The scattering parameter of the finite-range potential (1 − √r)²/r in two dimensions, |m| = 1, bounded by its Born series

In the continuum in two dimensions, H = −∇² + g v(r) (ħ = 1, mass ½), with v(r) = (1 − √r)²/r for r < 1 and v = 0 beyond. At zero energy and |m| = 1 the radial function R approaches r − a/r. How tightly do N Born terms confine a at g = 40 and g = −22, and what changes with |m| = 2?

Bounds are rounded outwards (lower ones down, upper ones up), as is the limit on the eigenvalues x, but coefficients in formulas go to the nearest. Percentages, except shares of μ, come from the printed numbers.

Expand R/r = Σ(−g)ⁿfₙ from the free solution f₀ = 1. Later orders are bounded and solve −fₙ₊₁″ − 3fₙ₊₁′/r = v fₙ with fₙ₊₁′(1) = −2fₙ₊₁(1). Then a = m₀g − m₁g² + m₂g³ − …, with mₙ = fₙ₊₁(1).

v f₀ = 1/r − 2/√r + 1
f₁ = 1/12 − r/3 + 8r^(3/2)/21 − r²/8
m₀ = 1/168 ≈ 0.005952381
v f₁ = 1/(12r) − 1/(6√r) − 1/4 + 22√r/21 − 205r/168 + 53r^(3/2)/84 − r²/8
f₂ = 67/15680 − r/36 + 2r^(3/2)/63 + r²/32 − 88r^(5/2)/945 + 41r³/504 − 53r^(7/2)/1617 + r⁴/192
m₁ = 5/33264 ≈ 0.0001503127
m₂ = 8887/1849236480, m₃ ≈ 1.647069×10⁻⁷, m₄ ≈ 5.784256×10⁻⁹, m₅ ≈ 2.050214×10⁻¹⁰, m₆ ≈ 7.293503×10⁻¹²

These are moments of a positive measure μ on the eigenvalues x of the Birman–Schwinger kernel K = √v (−∇²)⁻¹ √v, and a = ∫ g dμ/(1 + gx). Here Tr K = 1/12 ≈ 0.083333 and Tr K² = 113/70560 ≈ 0.0016015, which exceeds each x², so 0 < x < 1/24. For g > −24, Jensen's inequality for dμ shows that (g/168)/(1 + 5g/198) is below a for repulsion and above it for attraction. For x dμ it gives a ≤ g/168 − (5g²/33264)/(1 + 97757g/3057600). For (1 − 24x)dμ, whose mean is (m₁ − 24m₂)/(m₀ − 24m₁) = 9881/662480, it gives a ≥ 0.00365225g/(1 + 9881g/662480) + 0.00230013g/(1 + g/24). With m₀m₂ − m₁² ≈ 6.0119×10⁻⁹, m₀m₃ − m₁m₂ ≈ 2.5803×10⁻¹⁰ and m₁m₃ − m₂² ≈ 1.6621×10⁻¹², the two-point Gauss rule sharpens the first formula to (g/168 + 0.000105165g²)/(1 + 0.0429203g + 0.000276476g²). Decimals are shown rounded, while these formulas, the Born sums and the bounds use unrounded ones. The tables use such rules for N moments, fixing nodes at the ends of the range as needed (Radau, Lobatto), and gaps are relative to a as found by direct integration.

At g = 40 the series diverges, its radius being below m₀/m₁ ≈ 39.60:
N | Born sum | lower | upper | gap
1 | 0.2381 | 0.089 | 0.239 | 116%
2 | −0.002405 | 0.118 | 0.148 | 23%
3 | 0.3052 | 0.1260 | 0.1326 | 5.1%
4 | −0.1165 | 0.12862 | 0.1303 | 1.3%
5 | 0.4758 | 0.12880 | 0.129031 | 0.18%
6 | −0.3639 | 0.1289619 | 0.128999 | 0.029%
7 | 0.8310 | 0.1289641 | 0.12896731 | 0.0025%
Direct integration (uncertified) gives 0.12896673, so the upper bound has 79% of the slack at N = 4.

At g = −22 the sector has no bound state, since 22 < 24:
N | Born sum | lower | upper | gap
1 | −0.1310 | −1.58 | −0.130 | 337%
2 | −0.2037 | −1.004 | −0.294 | 165%
3 | −0.2549 | −0.727 | −0.376 | 81%
4 | −0.2935 | −0.603 | −0.4222 | 42%
5 | −0.3233 | −0.483 | −0.4295 | 12%
6 | −0.3465 | −0.442 | −0.430774 | 2.6%
7 | −0.3647 | −0.43173 | −0.4308608 | 0.20%
Direct integration (uncertified) gives −0.4308689, so the four-term sum misses by 32% and the Gauss rule by 2.0%.

With |m| = 2, R approaches r² − a/r², R/r² = Σ(−g)ⁿfₙ, f₀ = 1 and −fₙ₊₁″ − 5fₙ₊₁′/r = v fₙ with fₙ₊₁′(1) = −4fₙ₊₁(1):
v f₀ = 1/r − 2/√r + 1
f₁ = 1/24 − r/5 + 8r^(3/2)/33 − r²/12
m₀ = 1/1320 ≈ 0.0007575758
v f₁ = 1/(24r) − 1/(12√r) − 19/120 + 106√r/165 − 169r/220 + 9r^(3/2)/22 − r²/12
f₂ = 541/554400 − r/120 + r^(3/2)/99 + 19r²/1440 − 424r^(5/2)/10725 + 169r³/4620 − 6r^(7/2)/385 + r⁴/384
m₁ = 23/5765760 ≈ 3.989066×10⁻⁶
v f₂ = 541/(554400r) − 541/(277200√r) − 4079/554400 + 53√r/1980 − 27r/1760 − 3193r^(3/2)/57200 + 928591r²/7207200 − 1751r^(5/2)/13650 + 3467r³/49280 − 1537r^(7/2)/73920 + r⁴/384
f₃ = 4843/281881600 − 541r/2772000 + 541r^(3/2)/2286900 + 4079r²/6652800 − 53r^(5/2)/32175 + 9r³/12320 + 3193r^(7/2)/1501500 − 928591r⁴/230630400 + 206r^(9/2)/61425 − 3467r⁵/2217600 + 1537r^(11/2)/3862320 − r⁶/23040
m₂ = 1471/45189144000 ≈ 3.255207×10⁻⁸
m₃ ≈ 3.147093×10⁻¹⁰
Now Tr K = 1/24 ≈ 0.041667 and Tr K² = 239/1108800 ≈ 0.00021555, so 0 < x < 1/68. For g > −68, 0.000646929g/(1 + 0.00365095g) + 0.000110647g/(1 + g/68) ≤ a ≤ g/1320 − (23g²/5765760)/(1 + 2942g/360525). At g = 40 that is 0.025366 ≤ a ≤ 0.025492, around the integrated 0.0254335, a gap of 0.50% instead of 5.1%. The Gauss rule (g/1320 + 5.41254×10⁻⁶ g²)/(1 + 0.0124101g + 0.0000223776g²) gives a ≥ 0.0254293. Numerically, the largest x is 1/87.73 instead of 1/28.04, and its share of μ 23% instead of 59%.